A conformal image of the disc, of degree 9 and with twofold symmetry

The region is the image of |z| < 1 under f = z + z³/3 + z⁵/5 + 3z⁷/28 + z⁹/12. Bound the lowest eigenvalue λ of the continuum −∇² with a hard wall.

Bounds are rounded outwards (lower ones down, upper ones up). Gaps and percentages come from the printed bounds.

Here f′ = 1 + z² + z⁴ + 3z⁶/4 + 3z⁸/4. As (1 − z²)f′ = 1 − z⁶/4 − 3z¹⁰/4 has a positive real part, f is close-to-convex and so one-to-one (Kaplan). Pulled back to the disc, with z = r exp(iθ), the problem is −∇²ψ = λ|f′|²ψ. The area is π(1 + 1/3 + 1/5 + 9/112 + 1/16) ≤ 1.67620π, so with j = 2.4048255…, Faber–Krahn gives λ ≥ j²/1.67620 ≥ 3.450. The trial state 1 − r² gives λ ≤ 1/(1/6 + 1/60 + 1/210 + 1/896 + 1/1760) ≤ 5.270. The torsion function solves −∇²w₁ = |f′|² term by term:

source | term of w₁ | ∫source×w₁/π
1 | (1 − r²)/4 | 0.15824
r⁴ | (1 − r⁶)/36 | 0.02865
r⁸ | (1 − r¹⁰)/100 | 0.01197
9r¹²/16 | 9(1 − r¹⁴)/3136 | 0.00371
9r¹⁶/16 | (1 − r¹⁸)/576 | 0.00235
2r² × cos 2θ | (r² − r⁴)/6 × cos 2θ | 0.02272
2r⁶ × cos 2θ | (r² − r⁸)/30 × cos 2θ | 0.00965
3r¹⁰/2 × cos 2θ | 3(r² − r¹²)/280 × cos 2θ | 0.00402
9r¹⁴/8 × cos 2θ | (r² − r¹⁶)/224 × cos 2θ | 0.00192
2r⁴ × cos 4θ | (r⁴ − r⁶)/10 × cos 4θ | 37/6720
3r⁸/2 × cos 4θ | (r⁴ − r¹⁰)/56 × cos 4θ | 0.00229
3r¹²/2 × cos 4θ | (r⁴ − r¹⁴)/120 × cos 4θ | 0.00145
3r⁶/2 × cos 6θ | 3(r⁶ − r⁸)/56 × cos 6θ | 0.00116
3r¹⁰/2 × cos 6θ | (r⁶ − r¹²)/72 × cos 6θ | 0.00074
3r⁸/2 × cos 8θ | (r⁸ − r¹⁰)/24 × cos 8θ | 1/2880

The last column adds up to m₁ ≤ 0.25473. The disc with the same torsional rigidity πm₁ has a lower level (Kohler-Jobin), so λ ≥ j²/√(8m₁) ≥ 4.0511. Iterate −∇²wₙ₊₁ = |f′|²wₙ exactly, with mₙ = ∫|f′|²wₙ/π and m₀ = area/π. Then wₙ has the energy m₂ₙ₋₁/m₂ₙ, an upper bound, and the variance m₂ₙ₋₂/m₂ₙ − (m₂ₙ₋₁/m₂ₙ)². From below, Payne–Rayner's (∫ψ)² ≥ (4π/λ)∫ψ² gives λ²ⁿ⁺¹ ≥ 4/m₂ₙ, and Temple can use λ₂ ≥ 6.9, twice Faber–Krahn's bound (Krahn–Szegő).

n | m₂ₙ₋₁ | m₂ₙ | variance | Payne–Rayner | Temple | upper | Temple's gap/upper | time so far
1 | 0.254729 | 0.0512031 | 7.9867 | 4.2748 | 0.826 | 4.975 | 83% | 3 ms
2 | 0.0106466 | 0.00223154 | 0.183 | 4.4739 | 4.685 | 4.771 | 1.8% | 20 ms
3 | 0.000468937 | 9.86359×10⁻⁵ | 0.0214 | 4.5529 | 4.7442 | 4.75423 | 0.21% | 80 ms

The best mixtures of the first two, three and four iterates put λ in [4.706, 4.760], [4.7496, 4.7514] and [4.751294, 4.751301]. Against the last upper bound, Faber–Krahn is 27% too low, and Kohler-Jobin 15%.